A ground-state bootstrap for a spin-½ chain with XZX, XZ, ZX, ZZ and Z terms

Each site n ∈ ℤ has a spin ½, with Pauli matrices Xₙ, Yₙ, Zₙ, and

H = Σₙ [−XₙZₙ₊₁Xₙ₊₂ − XₙZₙ₊₁ − ZₙXₙ₊₁ + 0.5 ZₙZₙ₊₁ + Zₙ].

Without a trial state, bound ⟨XₙXₙ₊₂⟩ and the energy per site, e, in every translation-invariant ground state.

Bounds are rounded outwards (lower ones down, upper ones up). Widths and percentages come from the printed bounds.

A ground state is stationary and no local operator A can lower its energy, so ⟨[H, A]⟩ = 0 and ⟨A†[H, A]⟩ ≥ 0. Here

[H, Xₙ] = 2i(Yₙ − Xₙ₋₁Yₙ + 0.5Zₙ₋₁Yₙ − YₙXₙ₊₁ + 0.5YₙZₙ₊₁ − Xₙ₋₁YₙXₙ₊₁),
[H, Yₙ] = 2i(−Xₙ + Xₙ₋₁Xₙ − 0.5Zₙ₋₁Xₙ − Zₙ₋₁Zₙ + XₙXₙ₊₁ − 0.5XₙZₙ₊₁ − ZₙZₙ₊₁ − Xₙ₋₂Zₙ₋₁Zₙ + Xₙ₋₁XₙXₙ₊₁ − ZₙZₙ₊₁Xₙ₊₂),
[H, Zₙ] = 2i(Zₙ₋₁Yₙ + YₙZₙ₊₁ + Xₙ₋₂Zₙ₋₁Yₙ + YₙZₙ₊₁Xₙ₊₂).

A semidefinite program over locally translation-invariant density matrices on four spins gives only ⟨XₙXₙ₊₂⟩ ≥ −1. Each line adds one equation, or the real part of one inequality, rescaled and with its strings translated to the origin. It was picked for its gain and brevity, from up to 12 violated ones tried at that step. Its value at the previous optimum and the program's new bound follow.
- A = 2X₁ − iY₁: ⟨8X₁ − 9Z₁ + 6X₁Z₂ + 6Z₁X₂ − 5Z₁Z₂ + 4X₁X₃ + 7X₁Z₂X₃⟩ ≥ 4 (was −4.00), and now ⟨XₙXₙ₊₂⟩ ≥ −0.875.
- A = Y₁Z₂: ⟨X₁ + 2Z₁ + 2X₁Z₂ + 2Z₁X₃ − 2X₁X₂Z₃ − 2Y₁Y₂Z₃ + Z₁X₂Z₃ + 2Z₁Z₂Z₃ + 2X₁Z₂Z₃Z₄ − 2Y₁Y₂Z₃X₄⟩ = 0 (was −1.73), and now ⟨XₙXₙ₊₂⟩ ≥ −0.820.
- A = X₁ − iY₁ − Z₁: ⟨6X₁ + 4X₁X₂ + 11X₁Z₂ + 11Z₁X₂ + 4X₁X₃ + 2X₁X₂X₃ + 12X₁Z₂X₃ + 2X₁Z₂Z₃ + 2Z₁Z₂X₃⟩ ≥ 4 (was 2.60), and now ⟨XₙXₙ₊₂⟩ ≥ −0.779.
- A = Z₁Y₂: ⟨X₁ + 2Z₁ + 2Z₁X₂ + 2X₁Z₃ − 2Z₁X₂X₃ + Z₁X₂Z₃ − 2Z₁Y₂Y₃ + 2Z₁Z₂Z₃ − 2X₁Z₂Y₃Y₄ + 2Z₁Z₂Z₃X₄⟩ = 0 (was −0.84), and now ⟨XₙXₙ₊₂⟩ ≥ −0.773.

Starting afresh from ⟨XₙXₙ₊₂⟩ ≤ 1:
- A = X₁ + iY₁X₂: ⟨3Z₁ − 2X₁Z₂ − 4Z₁X₂ + 2Z₁Z₂ + 2X₁X₃ − Z₁X₃ − 3X₁Z₂X₃⟩ ≤ −2 (was 2.00), and now ⟨XₙXₙ₊₂⟩ ≤ 0.802.
- A = Z₁ + Z₂ − Z₁Z₂: ⟨2X₁ − 2X₁Z₂ − 2Z₁X₂ + 2X₁X₃ − 4X₁Z₂X₃ + 2Z₁X₂Z₃ + X₁Z₂X₃Z₄ + Z₁X₂Z₃X₄⟩ ≤ 0 (was 1.47), and now ⟨XₙXₙ₊₂⟩ ≤ 0.766.
- A = X₁Y₂X₃: ⟨2X₁ + 4X₁X₂ − 2X₁X₂X₃ + 2X₁Y₂Y₃ + 2Y₁Y₂X₃ − 4X₁Y₂Y₃X₄ + X₁Y₂Y₃Z₄ + Z₁Y₂Y₃X₄⟩ = 0 (was 1.99), and now ⟨XₙXₙ₊₂⟩ ≤ 0.753.
- A = X₁Y₂: ⟨2X₁ + 2Y₁Y₂ + 2X₁X₂X₃ − X₁X₂Z₃ − 2X₁Y₂Y₃ − 2X₁Z₂Z₃ + Z₁Y₂Y₃ − 2X₁Z₂Z₃X₄⟩ = 0 (was −0.62), and now ⟨XₙXₙ₊₂⟩ ≤ 0.751.

Starting afresh from e ≤ 2.069:
- A = X₁ − X₁X₂ + 2iY₁X₂: ⟨8X₁ − 15Z₁ + 5X₁Z₂ + 17Z₁X₂ − 10Z₁Z₂ + 2Z₁X₃ + 9X₁Z₂X₃ + 5Z₁Z₂X₃ − 2Z₁Z₂Z₃⟩ ≥ 8 (was −35.13), and now e ≤ 0.101.
- A = Z₁ − 2iY₁Z₂: ⟨4X₁ + 4Z₁ − 13X₁Z₂ − 5Z₁X₂ + 4Z₁Z₂ + 4Z₁Z₃ − 14X₁Z₂X₃ + 4X₁Z₂Z₄⟩ ≤ −4 (was 5.38), and now e ≤ −0.125.
- A = 2X₂ − X₁X₂ + 2iX₁Y₂: ⟨8X₁ − 20Z₁ + 22X₁Z₂ + 6Z₁X₂ − 13Z₁Z₂ − 4X₁X₃ + 4X₁Z₃ + 10X₁Z₂X₃ + 6X₁Z₂Z₃ − 2Z₁Z₂Z₃⟩ ≥ 12 (was −0.44), and now e ≤ −0.377.

The state may be averaged over complex conjugation and over the Pauli strings that commute with H, which settles many equations. With the remaining ones that fit the window (for single strings A within it), and the inequalities of all A on k adjacent spins, the bounds are as follows. Widths are those of e, relative to the estimate |e| ≈ 1.72986 from the trial state below.

spins | k | equations | ⟨XₙXₙ₊₂⟩ | e | width / |e| | time
3 | 1 | 1 | −0.822 to 1 | −1.851 to 0.147 | 116% | 0.07 s
4 | 2 | 6 | −0.566 to 0.589 | −1.745 to −0.994 | 43% | 0.2 s
5 | 3 | 28 | −0.113 to 0.247 | −1.741 to −1.326 | 24% | 2 s
6 | 3 | 120 | 0.0001 to 0.184 | −1.732 to −1.467 | 15% | 35 s

A matrix-product state of bond dimension 32 has ⟨XₙXₙ₊₂⟩ = 0.0767 and proves e ≤ −1.72986. On five spins:

conditions | ⟨XₙXₙ₊₂⟩
equations only | −0.730 to 0.762
equations, k = 1 | −0.575 to 0.751
equations, k = 2 | −0.392 to 0.436
equations, k = 3 | −0.113 to 0.247
e ≤ −1.72986 only | 0.011 to 0.207
equations, k = 3, e ≤ −1.72986 | 0.043 to 0.144

The interval from commutators, of width 0.360, is 1.8 times wider than the one from the trial energy, of width 0.196. On five spins positivity alone gives e ≥ −1.741, and commutators add nothing to these digits. Without a trial state, the best bounds are 0.0001 ≤ ⟨XₙXₙ₊₂⟩ ≤ 0.184 and −1.732 ≤ e ≤ −1.467. They come from the first table's row for six spins. The programs' certificates are not printed.